Ground-state bootstrap of a star of quartic oscillators

On the whole of ℝ⁴, with ħ = 1, H = ½(p_x² + p_y² + p_z² + p_w²) + V and
  V = (x² + y² + z² + w²) + 0.25(x⁴ + y⁴ + z⁴ + w⁴) + 2(x²w² + x²y² + x²z²) − 0.25x.
Bound the ground energy E₀ on both sides.

Bounds, including derived ones, are rounded outwards (lower ones down, upper ones up). Widths, growth factors and percentages come from the printed numbers, and keep two significant digits.

Expanded, V = 0.25x⁴ + 2x²y² + 2x²z² + 2x²w² + 0.25y⁴ + 0.25z⁴ + 0.25w⁴ + x² + y² + z² + w² − 0.25x. The ground state is invariant under w → −w, z → −z, y → −y, (z, w) → (w, z) and (y, z) → (z, y). The partial derivatives of V are
  V_x = x³ + 4xy² + 4xz² + 4xw² + 2x − 0.25
  V_y = 4x²y + y³ + 2y
  V_z = 4x²z + z³ + 2z
  V_w = 4x²w + w³ + 2w
Stationarity, ⟨[H, O]⟩ = 0, gives
  O = xp_x: ⟨p_x²⟩ = ⟨x⁴⟩ + 4⟨x²y²⟩ + 4⟨x²z²⟩ + 4⟨x²w²⟩ + 2⟨x²⟩ − 0.25⟨x⟩
  O = yp_y: ⟨p_y²⟩ = 4⟨x²y²⟩ + ⟨y⁴⟩ + 2⟨y²⟩
  O = p_x: ⟨x³⟩ + 4⟨xy²⟩ + 4⟨xz²⟩ + 4⟨xw²⟩ + 2⟨x⟩ − 0.25 = 0
So E₀ = ⟨ε⟩, with ε = 0.75x⁴ + 6x²y² + 6x²z² + 6x²w² + 0.75y⁴ + 0.75z⁴ + 0.75w⁴ + 2x² + 2y² + 2z² + 2w² − 0.375x.

Every state has ⟨O†O⟩ ≥ 0, and the ground state also has ⟨O†[H, O]⟩ ≥ 0, as O cannot lower its energy. For O = ∂_x + W, with a polynomial W, these are ⟨P⟩ ≥ 0 and ⟨N⟩ ≥ 0, where
  P = xV_x + W² − W_x, N = ½V_xx − 2WV_x + 0.5|∇W|², and likewise in the other variables.

From below:
  O = ∂_x − 0.1 + 1.7x: P₁ = x⁴ + 4x²y² + 4x²z² + 4x²w² + 4.89x² − 0.59x − 1.69
  O = ∂_y + 1.6y + 0.1xy: P₂ = 4.01x²y² + y⁴ + 0.32xy² + 4.56y² − 0.1x − 1.6
  O = ∂_z + 1.6z + 0.1xz: P₃ = 4.01x²z² + z⁴ + 0.32xz² + 4.56z² − 0.1x − 1.6
  O = ∂_w + 1.6w + 0.1xw: P₄ = 4.01x²w² + w⁴ + 0.32xw² + 4.56w² − 0.1x − 1.6
  ε − 0.5P₁ − 0.5P₂ − 0.5P₃ − 0.5P₄ = 0.25x⁴ + 1.995x²y² + 1.995x²z² + 1.995x²w² + 0.25y⁴ + 0.25z⁴ + 0.25w⁴ − 0.16xy² − 0.16xz² − 0.16xw² − 0.445x² − 0.28y² − 0.28z² − 0.28w² + 0.07x + 3.245
This equals 2.96 + 1.86x²w² + Σ vᵀGv, where the positive pivots of G's Gaussian elimination show that it is a sum of squares:
  v = (w², z², y², x², x, 1), G = [0.25, 0, 0, 0.0675, −0.08, −0.14; 0, 0.25, 0, 0.1625, 0.0074, −0.1497; 0, 0, 0.25, 0.1625, 0.0074, −0.1497; 0.0675, 0.1625, 0.1625, 0.25, 0, −0.241; −0.08, 0.0074, 0.0074, 0, 0.037, 0.035; −0.14, −0.1497, −0.1497, −0.241, 0.035, 0.285], pivots ≈ 0.25, 0.25, 0.25, 0.021, 0.0040, 0.020
  v = (xy, y), G = [1.67, −0.0874; −0.0874, 0.0194], pivots ≈ 1.7, 0.015
  v = (xz, z), G = [1.67, −0.0874; −0.0874, 0.0194], pivots ≈ 1.7, 0.015
Hence E₀ ≥ 2.96.

From above:
  O = ∂_x + 2.9x: N₅ = −5.8x⁴ − 23.2x²y² − 23.2x²z² − 23.2x²w² − 10.1x² + 2y² + 2z² + 2w² + 1.45x + 5.205
  O = ∂_y + 2.3y: N₆ = −18.4x²y² − 4.6y⁴ + 2x² − 7.7y² + 3.645
  O = ∂_z + 2.3z: N₇ = −18.4x²z² − 4.6z⁴ + 2x² − 7.7z² + 3.645
  O = ∂_w + 2.3w: N₈ = −18.4x²w² − 4.6w⁴ + 2x² − 7.7w² + 3.645
  −ε − 0.23N₅ − 0.25N₆ − 0.25N₇ − 0.25N₈ − 0.02V_x = 0.584x⁴ + 3.936x²y² + 3.936x²z² + 3.936x²w² + 0.4y⁴ + 0.4z⁴ + 0.4w⁴ − 0.02x³ − 0.08xy² − 0.08xz² − 0.08xw² − 1.177x² − 0.535y² − 0.535z² − 0.535w² + 0.0015x − 3.9259
This equals −4.6 + 3.4x²y² + 3.4x²w² + Σ vᵀGv:
  v = (w², z², y², x², x, 1), G = [0.4, 0, 0, 0.268, −0.04, −0.2675; 0, 0.4, 0, 0.268, 0.06, −0.298; 0, 0, 0.4, 0.268, −0.04, −0.2675; 0.268, 0.268, 0.268, 0.584, −0.01, −0.6; −0.04, 0.06, −0.04, −0.01, 0.023, 0.00075; −0.2675, −0.298, −0.2675, −0.6, 0.00075, 0.6741], pivots ≈ 0.40, 0.40, 0.40, 0.045, 0.0057, 0.051
  v = (xz, z), G = [3.4, −0.1; −0.1, 0.061], pivots ≈ 3.4, 0.058
Hence E₀ ≤ 4.6.

Give weight 1 to x, y, z and w and weight 2 to each momentum. Both conditions, for all O up to a total weight, and stationarity, for products of two such O, form a semidefinite program in the moments. Its least and greatest ⟨H⟩ bound E₀, and its duals are checked exactly. The width between the bounds is relative to the zero-point energy, E₀ − min V ≈ 3.53.

constraints | free moments | lower | upper | width | seconds
⟨V⟩ with position moments only | 9 | −0.0156 | none | — | 0.04
weight 2, without ⟨O†[H, O]⟩ ≥ 0 | 8 | 3.02 | none | — | 0.1
weight 2 (19 operators) | 11 | 3.02 | 4.49 | 0.42 | 0.1
weight 3 (55 operators) | 29 | 3.5160 | 3.544 | 0.0079 | 0.4
weight 4 (140 operators) | 60 | 3.517852 | 3.51805 | 5.6×10⁻⁵ | 2
weight 5 (316 operators) | 122 | 3.51786467 | 3.51786502 | 9.9×10⁻⁸ | 11

Trial states give E₀ ≤ 3.532 (Hartree product) and E₀ ≤ 3.51786473 (15 oscillator states a variable). The bootstrap's upper bound passes the first at weight 4.

With constraints left out at weight 4, each bound's distance from the opposite end of the best interval, [3.51786467, 3.51786473], grows by the factor in brackets:

restriction | lower | upper
momenta appear in no product | 3.5116 (×490) | 4.08 (×3000)
no product of two momenta | 3.51773 (×11) | 3.51809 (×1.2)
no O above weight 2 mixes variables | 3.502 (×1200) | 3.574 (×300)
no O above weight 2 mixes three variables | 3.517848 (×1.3) | 3.51822 (×1.9)
⟨O†[H, O]⟩ ≥ 0 only to weight 3, stationarity kept | 3.5160 (×150) | 3.544 (×140)

The same constraints bound other means. The further columns are uncertified.

mean of | certified at weight 4 | a loose optimum at weight 2, without ⟨O†[H, O]⟩ ≥ 0 | Hartree product state
x | [0.04554, 0.04566] | 0.037 | 0.043
x² | [0.21503, 0.21520] | 0.30 | 0.21
y² | [0.26539, 0.26548] | 0.32 | 0.26
x²y² | [0.05249, 0.05255] | 0.00044 | 0.055
z²w² | [0.07078, 0.07089] | 0.15 | 0.069
x⁴ | [0.13810, 0.13830] | 0.25 | 0.13
p_x² | [1.18714, 1.18745] | 0.84 | 1.20

O = y − 0.01xy − 0.07x²y − 0.02y³ has zero mean, ⟨O[H, O]⟩ ≤ 0.4701 and ⟨O²⟩ ≥ 0.2499, so E₁ − E₀ ≤ 1.882 (diagonalization gives 1.880). A Gaussian with variances 0.21, 0.26, 0.26 and 0.26, centred at (0.04, 0, 0, 0), gives E₀ ≤ 3.5350, above the best upper bound by 0.49% of the zero-point energy. The harmonic approximation min V + ½Σω, with min V ≈ −0.016 and ω ≈ 1.43, 1.44, 1.44, 1.44, gives 2.859, which is provably too low.